Casimir bounds for Cr₅V₃ as an 8-site fragment of the kagome lattice

Sites 1, 2, 6 are V⁴⁺ (s = 1/2); sites 3, 4, 5, 7, 8 are Cr³⁺ (s = 3/2). H = Σ J Sᵢ·Sⱼ over 10 bonds (model values, cm⁻¹):
J = 30 on 1–4, 2–3, 4–6
J = 10 on 1–3, 5–6, 6–7, 6–8
J = 6 on 3–4, 4–5, 7–8
Bound E₀, the lowest of its 8192 energies, by splitting H into solvable pieces.

Bounds are rounded outwards (lower ones down, upper ones up). Gaps, the slack and its shares come from the printed numbers.

If H is a sum of pieces, E₀ is at least the sum of their lowest eigenvalues. S(A) sums the spins on the sites A, so S(A)² = Σ s(s+1) + 2Σ Sᵢ·Sⱼ. Two such spins of sizes a and b, coupled to c (written a ⊗ b → c), have S(A)·S(B) = [c(c+1) − a(a+1) − b(b+1)]/2. Images are under (7 8).

Minimizing each bond, E₀ ≥ −4×10×(1/2)×(3/2 + 1) − 3×30×(1/2)×(3/2 + 1) − 3×6×(3/2)×(3/2 + 1) = −230. That would need S₄·S(1,3,5,6) = −2×1.25 − 2×3.75 = −10, below its minimum −7.5.

A star is a site with some of its neighbours. A linear program shares the couplings among stars:
  6 S₄·S(1,3,5,6) ≥ −6×(3/2)×(4 + 1) = −45
  10 S₆·S(4,5,7,8) ≥ −10×(1/2)×(6 + 1) = −35
  10 S₁·S(3,4) ≥ −10×(1/2)×(3 + 1) = −20
  14 S₄·S(1,6) ≥ −14×1×(3/2 + 1) = −35
  30 S₂·S₃ ≥ −30×(1/2)×(3/2 + 1) = −37.5
  6 S₇·S₈ ≥ −6×(3/2)×(3/2 + 1) = −22.5
Pairs in several pieces get their full J: 14 + 10 + 6 = 30 on 1–4, 4–6. So E₀ ≥ −45 − 35 − 20 − 35 − 37.5 − 22.5 = −195. No weights do better: ⟨Sᵢ·Sⱼ⟩ = −0.75 on 1–3, 5–6, 6–7, 6–8; −1.25 on 1–4, 2–3, 4–6; −2.75 on 3–4; −2.25 on 4–5; −3.75 on 7–8 obeys all such inequalities at this energy. But it makes S(6,7,8)² = 8.25 + 2×(−2×0.75 − 3.75) = −2.25, below its minimum 0.75.

Adding triangles:
  4 S₆·S(4,5,7,8) ≥ −4×(1/2)×(6 + 1) = −14
  4 S₁·S(3,4) ≥ −4×(1/2)×(3 + 1) = −8
  3 S(1,3,4)² ≥ 3×(1/2)×(3/2) = 2.25
  20 S₄·S(1,6) ≥ −20×1×(3/2 + 1) = −50
  3 S(4,5,6)² ≥ 3×(1/2)×(3/2) = 2.25
  3 S(6,7,8)² ≥ 3×(1/2)×(3/2) = 2.25
  30 S₂·S₃ ≥ −30×(1/2)×(3/2 + 1) = −37.5
Pairs in several pieces get their full J: 6 + 4 = 10 on 1–3, 5–6, 6–7; 20 + 6 + 4 = 30 on 1–4, 4–6. Subtract the squares' s(s+1) terms, 9×0.75 + 18×3.75 = 74.25. So E₀ ≥ −14 − 8 + 2.25 − 50 + 2.25 + 2.25 − 37.5 − 74.25 = −177.

Any state's mean energy bounds E₀ from above. A collinear state with 2, 4, 7 down frustrates 1–3, 5–6, 6–8 and gives −3×22.5 − 3×13.5 − 7.5 + 3×7.5 = −93. In a coupled state Sᵢ acts as gᵢS(A) (projection theorem), with g = 1 at first. Joining A to B adds the energy K times the product S(A)·S(B), where K = Σ J gᵢgⱼ over the bonds between them:
  Align S(1,6) to 1: g = 1/2.
  S₇ with S₈, 3/2 ⊗ 3/2 → 0: product (0 − 3.75 − 3.75)/2 = −3.75, K = 6, energy −22.5.
  S(1,6) with S₄, 1 ⊗ 3/2 → 1/2: product (0.75 − 2 − 3.75)/2 = −2.5, K = 2×30×(1/2) = 30, energy −75; g scales by (2 − 2.5)/0.75 = −2/3 and 5/3.
  S₂ with S₃, 1/2 ⊗ 3/2 → 1: product (2 − 0.75 − 3.75)/2 = −1.25, K = 30, energy −37.5; g scales by (0.75 − 1.25)/2 = −1/4 and 5/4.
  S(2,3) with S₅, 1 ⊗ 3/2 → 5/2: product (8.75 − 2 − 3.75)/2 = 1.5, K = 0, energy 0; g scales by (2 + 1.5)/8.75 = 2/5 and 3/5.
  S(1,4,6) with S(2,3,5), 1/2 ⊗ 5/2 → 2: product (6 − 0.75 − 8.75)/2 = −1.75, K = 10×(−1/3)×(1/2) + 6×(1/2)×(5/3) + 6×(3/5)×(5/3) + 10×(−1/3)×(3/5) = 22/3, energy −77/6.
So E₀ ≤ −22.5 − 75 − 37.5 − 77/6 = −887/6, with S = 2 carried by S(1…6).

method | certified E₀ | relative gap to −148.18
10 bonds | ≥ −230.00 | 55%
+ 30 stars | ≥ −195.00 | 32%
+ 3 triangles | ≥ −177.00 | 19%
+ mixtures of S(A)², S(B)², S(A)·S(B) (0.2 s) | ≥ −152.46 | 2.9%
SDP, ⟨O†O⟩ ≥ 0 for O linear in the spins (22 moments, <0.1 s) | ≥ −191.57 | 29%
SDP, O quadratic (233 moments, 0.1 s) | ≥ −148.65 | 0.32%
collinear | ≤ −93.00 | 37%
coupled | ≤ −147.83 | 0.24%
diagonalization (blocks ≤ 260, <0.1 s) | −148.19 to −148.18 | 0

Uncertified ⟨Sᵢ·Sⱼ⟩, averaged over images, in the ground state (coupled state in brackets): 0.36 (0.29) on 1–3, −1.24 (−1.25) on 1–4, −1.25 (−1.25) on 2–3, −1.71 (−1.46) on 3–4, −1.76 (−1.75) on 4–5, −1.25 (−1.25) on 4–6, 0.37 (0.35) on 5–6, 0.00 (0.00) on 6–7, −3.75 (−3.75) on 7–8. The last split's slack, −148.18 + 177 = 28.82, divides among its pieces by how far their means in that state (from unrounded correlations) exceed their minima:
piece | mean | minimum | share with images
4 S₆·S(4,5,7,8) | −3.5 | −14 | 36%
3 S(1,3,4)² | 9.2 | 2.25 | 24%
3 S(4,5,6)² | 8.9 | 2.25 | 23%
4 S₁·S(3,4) | −3.5 | −8 | 16%
20 S₄·S(1,6) | −49.83 | −50 | 1%
30 S₂·S₃ | −37.45 | −37.5 | <0.5%
3 S(6,7,8)² | 2.25 | 2.25 | 0%

Diagonalization finds S = 2 for the ground state. It puts other total spins, led by 1, above −145.73, so at least 2.45 cm⁻¹ higher.